Jaynes–Cummings–Hubbard model on the square lattice at filling 2

Each site of the infinite square lattice holds any number of photons a, and one two-level atom with lowering operator σ, so that n = a†a + σ†σ counts excitations. A site has 4 neighbours.
H = −Σ_⟨ij⟩ K_ij + Σ u_i, with K_ij = a_i†a_j + h.c. and u = −200(a†σ + σ†a).
Bound e, the lowest energy per site at mean density ⟨n⟩ = 2.

Bounds and percentage ranges are rounded outwards (lower ends down, upper ends up), and the tail's coefficients down. Gaps and other percentages come from the printed numbers.

Anderson's bound writes H as a sum of overlapping cluster Hamiltonians h, each at least its lowest level. A chemical potential handles the density: replacing u by v = u + 71n shifts e by 142. Each h conserves N = Σ n, so small N can be diagonalized (levels at or near the minimum are rounded down, to certified floors). For the tail of large N, h is bounded by a sum of one-site floors, since ±K_ij ≤ n_i + n_j, and a tangent to the lower polariton, −200√n, gives u ≥ −825/4 − (1600/33)n.
A bond has h = −K₁₂ + ¼(v₁ + v₂). For N = 0…6 the lowest levels are 0, −32.752, −64.55, −68.954, −71.6293, −71.536, −69.96. For whole n the floor is (611/132)n − 51.5625 ≥ 4.6n − 51.5625 on each end, so h ≥ 4.6N − 103.125, which is at least −70.925 from N = 7 on. So e ≥ −142 + 2 × (−71.6293) ≥ −285.259.

For the star of bonds around a site, let h be 0.59u + 44.5n at the centre, plus the mean of 0.41u + 33n − 2K over its 4 neighbours. For N = 0…12 the lowest levels are 0, −73.507, −85.852, −98.151, −110.402, −122.604, −127.407, −128.329, −128.935, −129.2487, −129.212, −128.39, −127.195, and none is below −125.708 from there to N = 28. For whole n the floor is (917/66)n − 121.69 ≥ 2.7n − 121.69 on the centre and (367/132)n − 21.141 ≥ 2.7n − 21.141 on each of 4 tips, so h ≥ 2.7N − 206.254, which is at least −127.954 from N = 29 on. The stars add up to H with u replaced by u + 77.5n, so e ≥ −155 − 129.2487 ≥ −284.249.

Trial states bound e from above. The best Gutzwiller product of one-site states that was found has probabilities P(0), P(1), … ≈ <0.001, 0.112, 0.779, 0.106, 0.003, <0.001, … with |⟨a⟩| = 0.85 and |⟨σ⟩| = 0.30. From its unrounded amplitudes, on-site energy −280.6402 and hopping −2.8575 give e ≤ −283.497. Products of clusters of 2 sites, holding 1/4 of the bonds, give −283.554. Those of 3 sites, holding 1/3 of the bonds, give −283.575.

In the table, a cluster's bonds first have equal weights within a class, each with its share of its ends. Then each u, n and bond gets its own weight. The chemical potential is optimized for every entry. Sectors up to the listed N are certified one by one, on symmetric states, which hold the lowest level by Perron–Frobenius. An asterisk means that the tail's floor is reached, so a higher N could do better. Gaps from the reweighted bounds to −283.575 are relative to T = 2.84, the size of the hopping energy in the cluster product.
clusters | sites | N ≤ | states in the largest sector | e ≥ (equal) | e ≥ (reweighted) | gap | seconds
bonds | 2 | 18 | 37 | −285.259 | −285.259 | 59% | 0.08
pairs of adjacent bonds | 3 | 23 | 1082 | −284.738 | −284.658 | 38% | 2
4-rings | 4 | 14 | 1033 | −284.467 | −284.467 | 31% | 0.5
stars | 5 | 27 | 36742 | −284.261 | −284.211* | 22% | 26

For the stars, leaving the weights of n or of u unoptimized gives −284.252 or −284.261. With all weights free, also making equivalent sites agree on every P(n) up to n = 5 gives −284.195. Thus −284.195 ≤ e ≤ −283.575, and the Gutzwiller bound is too high by 2.7% to 25% of T.

With the hopping scaled by s, using reweighted 4-rings:
s | e ≥ | Gutzwiller e ≤
1/4 | −282.938 | −282.842
1/2 | −283.233 | −282.842
3/4 | −283.745 | −282.940
5/4 | −285.360 | −284.311
3/2 | −286.374 | −285.263
2 | −288.628 | −287.398
As e is concave in s, the true hopping energy at s = 1 is at least (−288.628 + 283.575)/1 = −5.053 and at most (−283.575 + 282.938)/0.75 < −0.849.